Weighted clusters for a Kitaev–Heisenberg-type model on a three-coordinated hexagonal net, K = (−1, −1), J = 0.1

Spins 1/2 with Pauli matrices σ = (X, Y, Z) sit on an infinite three-coordinated hexagonal net. Its 3D cell has twelve sites (A1 to A12), and A12(1,0,−1) is A12 shifted by (1,0,−1) cells. Each cell's 18 bonds form two symmetry classes:
class 1, K₁ = −1: x-bonds A1–A2, A3–A4, A5–A11, A6–A7, A8–A9, A10–A12(1,0,−1) (making dimers)
class 2, K₂ = −1: y-bonds A1–A6, A2–A3, A4–A5, A7–A8, A9–A10(−1,0,1), A11–A12; z-bonds A1–A4(−1,−1,−1), A2–A7(−1,0,−1), A3–A11(0,1,1), A5–A10, A6–A9(0,−1,1), A8–A12(1,1,−1) (making chains)
H = Σ K σᵞᵢσᵞⱼ + J Σ σᵢ·σⱼ counts each bond once, with J = 0.1. Here γ is the bond's own axis. Bound the ground-state energy per site, e.

Bounds are rounded outwards (lower ones down, upper ones up), and a tiny safety margin can shift even round values. Unless stated otherwise, gaps and percentages come from the printed numbers.

Let k₁, k₂ be the means of ⟨σᵞσᵞ⟩ over each class and c₁, c₂ those of ⟨σ·σ⟩ over each class. Then e = −0.5 k₁ − k₂ + 0.05 c₁ + 0.1 c₂. A symmetry that permutes the bonds' axes permutes X, Y and Z with them, by a rotation that includes time reversal if the permutation is odd. One bond is diagonal in Bell states, with levels 0.7, 1.1, −0.9, −0.9. Term by term, e ≥ −(3/2) × 0.9 = −1.3500.

Any state bounds e from above. These repeat a unit along the given cell vectors, perhaps with commuting or disjoint gates on top, so that interval arithmetic can evaluate them on the infinite lattice.
optimized unit | repeated by | e ≤
twelve unentangled spins | (1,0,0) (0,1,0) (0,0,1) | −0.55 + 10⁻⁶
twelve spins with 18 commuting gates exp(−iθSᶻSᶻ), one a bond, in local axes | (1,0,0) (0,1,0) (0,0,1) | −0.6966
one 13-site and one 11-site cluster | (1,0,0) (0,1,0) (0,0,2) | −0.6620
one 12-site cluster joined by three 4-site gates | (1,0,0) (0,1,0) (0,0,1) | −0.7061

For Anderson's cluster bound, spread one cell's total couplings, −6 for k₁, −12 for k₂, 0.6 for c₁ and 1.2 for c₂, over the matching terms in a cluster, to make an operator W. Averaged over its symmetry copies, ⟨W⟩ = 12e in the ground state, so e ≥ λ/12 for its lowest eigenvalue λ. The weights can be tuned, and other terms added with weights that cancel over equivalent places, since neither changes that average. These are five of 35 clusters tried with tuned weights, each the best trade-off of bound and simplicity in its size range, except IV, picked as a weaker contrast:
I, a class-2 bond with its four neighbours: A1, A6, A2, A7, A9(0,−1,1), A4(−1,−1,−1)
II, A1 with its three neighbours and four further sites: A1, A2, A6, A4(−1,−1,−1), A7, A3(−1,−1,−1), A9(0,−1,1), A5(−1,−1,−1)
III, A1 with its three neighbours and six further sites: A1, A2, A6, A4(−1,−1,−1), A3, A7(−1,0,−1), A7, A3(−1,−1,−1), A9(0,−1,1), A5(−1,−1,−1)
IV, a class-1 bond with its four neighbours and four further sites: A1, A2, A3, A6, A7(−1,0,−1), A4(−1,−1,−1), A8(−1,0,−1), A9(0,−1,1), A11(0,1,1), A5(−1,−1,−1)
V, A1 with its three neighbours and eight further sites: A1, A2, A6, A4(−1,−1,−1), A3, A7(−1,0,−1), A7, A3(−1,−1,−1), A9(0,−1,1), A5(−1,−1,−1), A4, A6(−1,0,−1)

The table has certified lower bounds on e, with the number of free weights in brackets. The gap is from a row's best bound to the best trial state's energy, relative to that energy's magnitude, 0.7061.
cluster | sites | bonds by class | equal weights | tuned weights | added pair terms | added four-site terms | gap | seconds
I | 6 | 2+3 | −0.8446 | −0.8026 (2) | −0.7964 (9) | −0.7964 (19) | 13% | 0.3
II | 8 | 3+4 | −0.8230 | −0.7918 (4) | −0.7829 (20) | not run | 11% | 0.4
III | 10 | 3+6 | −0.7971 | −0.7678 (6) | −0.7529 (30) | not run | 6.6% | 2
IV | 10 | 1+8 | −0.9515 | −0.7968 (2) | −0.7904 (7) | not run | 12% | 0.5
V | 12 | 5+6 | −0.8291 | −0.7670 (8) | −0.7518 (52) | not run | 6.5% | 14
On V, tuned weights close 50% of the gap from −0.8291 and added pair terms 12%. The 8 sites of II beat the 10 of IV by 0.0075.

Number the sites of III from 1 to 10. Each row's terms share its weight evenly.
for | terms | equal weight | mean in a ground state of that W | tuned weight
k₁ | 1–2 | −2 | 0.421 | −3.4
k₁ | 3–7, 4–8 | −4 | 0.629 | −2.6
k₂ | 1–3, 1–4 | −4 | 0.421 | −6.8
k₂ | 2–5, 2–6 | −4 | 0.629 | −2.6
k₂ | 3–9, 4–10 | −4 | 0.629 | −2.6
c₁ | 1–2 | 0.2 | 0.086 | 0.3
c₁ | 3–7, 4–8 | 0.4 | 0.387 | 0.3
c₂ | 1–3, 1–4 | 0.4 | 0.086 | 0.6
c₂ | 2–5, 2–6 | 0.4 | 0.387 | 0.3
c₂ | 3–9, 4–10 | 0.4 | 0.387 | 0.3
Equal weights let k₂ be 0.421 on 1–3 but 0.629 on the equivalent 3–9. Tuning gives these two terms the weights −3.4 and −1.3, and both means become 0.543 in a mixture of the tuned W's lowest states. With these rounded weights, interval Cholesky factorization proves W ≥ −9.2142, so e ≥ −0.7679. The table's −0.7678 comes from a separate certificate, with the weights tuned to seven decimals.

That optimum still tells apart operators that the lattice makes equivalent. Added terms equalize the sets (a), (b) and (c) in turn, each the best of up to four tried, using seven of the 24 further free weights.
set | added terms | mean just before its turn | weight
(a) | Y₂Y₁₀, Z₂Z₉ | 0.352 | 0
(a) | Y₃Y₈, Z₄Z₇ | 0.033 | 0
(b) | Y₁Y₉, Z₁Z₁₀ | −0.110 | 0.02
(b) | Y₁Y₁₀, Z₁Z₉ | −0.314 | −0.8
(b) | Y₃Y₄, Z₃Z₄ | −0.181 | 0.78
(b) | Y₅Y₆, Z₅Z₆ | −0.494 | 0
(c) | Y₁Y₅, Z₁Z₆ | −0.384 | −0.44
(c) | Y₁Y₇, Z₁Z₈ | −0.098 | −0.05
(c) | Y₂Y₃, Z₂Z₄ | −0.199 | 0.53
(c) | Y₈Y₁₀, Z₇Z₉ | −0.439 | −0.04
The ten earlier weights are now −3.26, −2.74, −7.37, −2.28, −2.35, 0.41, 0.19, 1.1, 0.06, 0.04. With this rounding, W ≥ −9.1012, so e ≥ −0.7585, a gain of 0.0094. With unrounded weights, the three steps bring 14.7%, 40.6% and 44.7% of the gain. The final weights of (a) round to zero. The table's −0.7529 comes from a separate certificate, with all 30 free weights tuned to seven decimals.

The best lower bound is the table's entry for V with added pair terms, whose certificate isn't printed. So −0.7518 ≤ e ≤ −0.7061, which is 0.1561 to 0.2018 below the unentangled state's −0.55. Diagonalizing 12 sites with periods (1,0,0) (0,1,0) (0,0,1) gives an uncertified −0.7648, which the lower bound rules out for the infinite lattice.
uncertified mean | optimum of cluster V | best trial state | difference × coefficient in e
k₁ | 0.5395 | 0.7119 | −0.0862
k₂ | 0.5370 | 0.3758 | 0.1612
c₁ | 0.3839 | 0.6886 | 0.0152
c₂ | 0.3570 | −0.0888 | −0.0446
The last column adds up to 0.0456, which differs from cluster V's gap of 0.0457 owing to rounding.

Retuning cluster III, without added terms, at other values of J gives these bounds, beside its uncertified means:
J | e ≥ | k₁ | k₂ | c₁ | c₂
−0.5 | −1.4338 | 0.51 | 0.51 | 0.89 | 0.89
−0.3 | −1.1728 | 0.53 | 0.53 | 0.84 | 0.84
−0.1 | −0.9309 | 0.54 | 0.54 | 0.76 | 0.76
0.3 | −0.7102 | 0.49 | 0.49 | 0.05 | 0.05
0.5 | −0.7501 | 0.33 | 0.33 | −0.33 | −0.33
0.9 | −1.3600 | −0.43 | −0.43 | −1.48 | −1.48
Used as a trial state at another J, the original ground state has energy e + (0.5 c₁ + c₂)(J − 0.1), which can't be below that row's bound. Since e ≤ −0.7061, J = 0.3 gives 0.5 c₁ + c₂ ≥ (−0.7102 + 0.7061)/0.2 ≥ −0.021 and J = −0.1 gives 0.5 c₁ + c₂ ≤ (−0.9309 + 0.7061)/(−0.2) ≤ 1.124.